Rydberg blockade on a 21-site patch of the kagome lattice, at detuning Δ = 1.5

21 atoms sit on a triangular grid of spacing 1 (dots are empty):
 .   .   .   1   .   .
   .   2   .   3   .
 4   5   6   7   8   9
  10   .  11   .  12
13  14  15  16  17  18
   .  19   .  20   .
 .   .   .  21   .   .
A radius of 2.3 blockades 92 pairs. No such pair may be doubly excited. In units of half the Rabi frequency, H = −Σ σˣᵢ − Δk on the allowed configurations, where k counts excited atoms and Δ = 1.5. Bound the lowest energy E₀.

Bounds, including those on Hψ/ψ, ⟨k⟩ and the cliques' levels, are rounded outwards (lower ones down, upper ones up). Widths come from the printed bounds.

Keeping the blockade only inside the cliques {1}, {2,3,6,7,11}, {4,5,10,13,14}, {8,9,12,17,18}, {15,16,19,20,21} enlarges the space, which can only lower the energy. Each clique is then a superatom whose drive grows as √size, with lowest level −(1.5 + √(2.25 + 4×5))/2 > −3.109 and −(1.5 + √(2.25 + 4×1))/2 = −2, so E₀ ≥ −4×3.109 − 2 = −14.436.

Off-diagonal elements are ≤ 0, so E₀ ≥ min Hψ/ψ for any ψ > 0 (Barta). The N(k) configurations with k excitations leave at most F(k) atoms free to be excited. Take ψ = 0.7ᵏ. Then Hψ/ψ (last column) is lowest for an excited set that leaves the most free:
k | N | such a set | its free atoms | F | −k/0.7 − 1.5k − 0.7F ≥
0 | 1 | {} | {1…21} | 21 | −14.7
1 | 21 | {1} | {4,5,9…21} | 15 | −13.43
2 | 118 | {1,9} | {4,5,10,11,13,14,15,16,19,20,21} | 11 | −13.56
3 | 201 | {1,4,9} | {11,15,16,19,20,21} | 6 | −12.99
4 | 79 | {1,4,11,21} | {9,18} | 2 | −13.12
5 | 4 | {1,4,9,11,21} | {} | 0 | −14.65
So this ψ gives E₀ ≥ −14.70. From above, ψ = 0.7ᵏ weights the rows by N×0.49ᵏ ≈ 1, 10.3, 28.3, 23.6, 4.55, 0.113. The unrounded weights give ⟨k⟩ ≥ 2.306, so E₀ ≤ −(1.5 + 2/0.7)⟨k⟩ ≤ −10.04.

Now let ψ be any function of k. Barta gives E₀ ≥ −13.3 if every ratio r(k) = ψ(k+1)/ψ(k) has F(k)r(k) ≤ 13.3 − 1.5k − k/r(k−1). Rounding each down:
  r(0) = 13.3/21 → 0.633
  r(1) = (13.3 − 1.5 − 1/0.633)/15 → 0.681
  r(2) = (13.3 − 3 − 2/0.681)/11 → 0.669
  r(3) = (13.3 − 4.5 − 3/0.669)/6 → 0.719
  r(4) = (13.3 − 6 − 4/0.719)/2 → 0.868
and finally 13.3 − 7.5 − 5/0.868 ≈ 0.040 ≥ 0. This is a tridiagonal eigenproblem with squared off-diagonals (k+1)F(k) = 21, 30, 33, 24, 10. Rayleigh's upper bound replaces F(k) by its mean (k+1)N(k+1)/N(k), giving 21, 2²×118/21 ≈ 22.5, 3²×201/118 ≈ 15.3, 4²×79/201 ≈ 6.29, 5²×4/79 ≈ 1.27.

Or each excited atom brings its own factor:
atoms | neighbours | factor | true occupation ≈
1, 21 | 1: {2,3,6,7,8} | 1.05 | 0.65
4, 13 | 4: {2,5,6,10,13,14} | 0.77 | 0.28
9, 18 | 9: {3,7,8,12,17,18} | 0.77 | 0.32
2, 19 | 2: {1,3…7,10,11} | 0.57 | 0.02
3, 20 | 3: {1,2,6,7,8,9,11,12} | 0.57 | 0.02
5, 14 | 5: {2,4,6,7,10,11,13,14,15} | 0.56 | 0.03
10 | 10: {2,4,5,6,11,13,14,15,19} | 0.48 | 0.03
12 | 12: {3,7,8,9,11,16,17,18,20} | 0.48 | 0.04
8, 17 | 8: {1,3,6,7,9,11,12,16,17,18} | 0.56 | 0.01
6, 15 | 6: {1…5,7,8,10,11,14,15,16} | 0.37 | 0.01
7, 16 | 7: {1,2,3,5,6,8,9,11,12,15,16,17} | 0.37 | 0.01
11 | 11: {2,3,5,6,7,8,10,12,14,15,16,17,19,20} | 0.94 | 0.43
Of the 424 configurations, none is worse than the first of these three:
  {3,5,17,19} excited, none free: −6 − 2/0.57 − 2/0.56 ≥ −13.081
  none excited, all free: −2×1.05 − 4×0.57 − 4×0.77 − 4×0.56 − 4×0.37 − 2×0.48 − 0.94 ≥ −13.080
  {1,4,9,11,21} excited, none free: −7.5 − 2/1.05 − 2/0.77 − 1/0.94 ≥ −13.066
So E₀ ≥ −13.081, against −14.70 with one factor.

Barta's and Rayleigh's bounds, each optimized separately, with parameters counted after symmetry and widths relative to the 3.5337 that driving provably gains below −7.5:
  ψ(k), from the two tridiagonal eigenvalues (5 parameters): [−13.2947, −10.2009], 88%
  a factor per excited atom (12 parameters): [−13.0688, −10.9551], 60%
  × a function of k (16 parameters): [−11.9927, −10.9806], 29%
  × a factor per free atom (28 parameters): [−11.2898, −11.0269], 7.4%
  × pair factors at distance 2 in the blockade graph (71 parameters, 0.3 s): [−11.1293, −11.0314], 2.8%
  eigenvector (all 424 configurations): [−11.0338, −11.0337]

Elsewhere ψ(k) gives [−4.13, −3.72] at Δ = −4, [−9.35, −7.35] at Δ = 0, [−14.91, −11.56] at Δ = 2 and [−100.51, −100.06] at Δ = 20. For large Δ the ends approach −5Δ − 10/Δ and −5Δ − 1.27/Δ.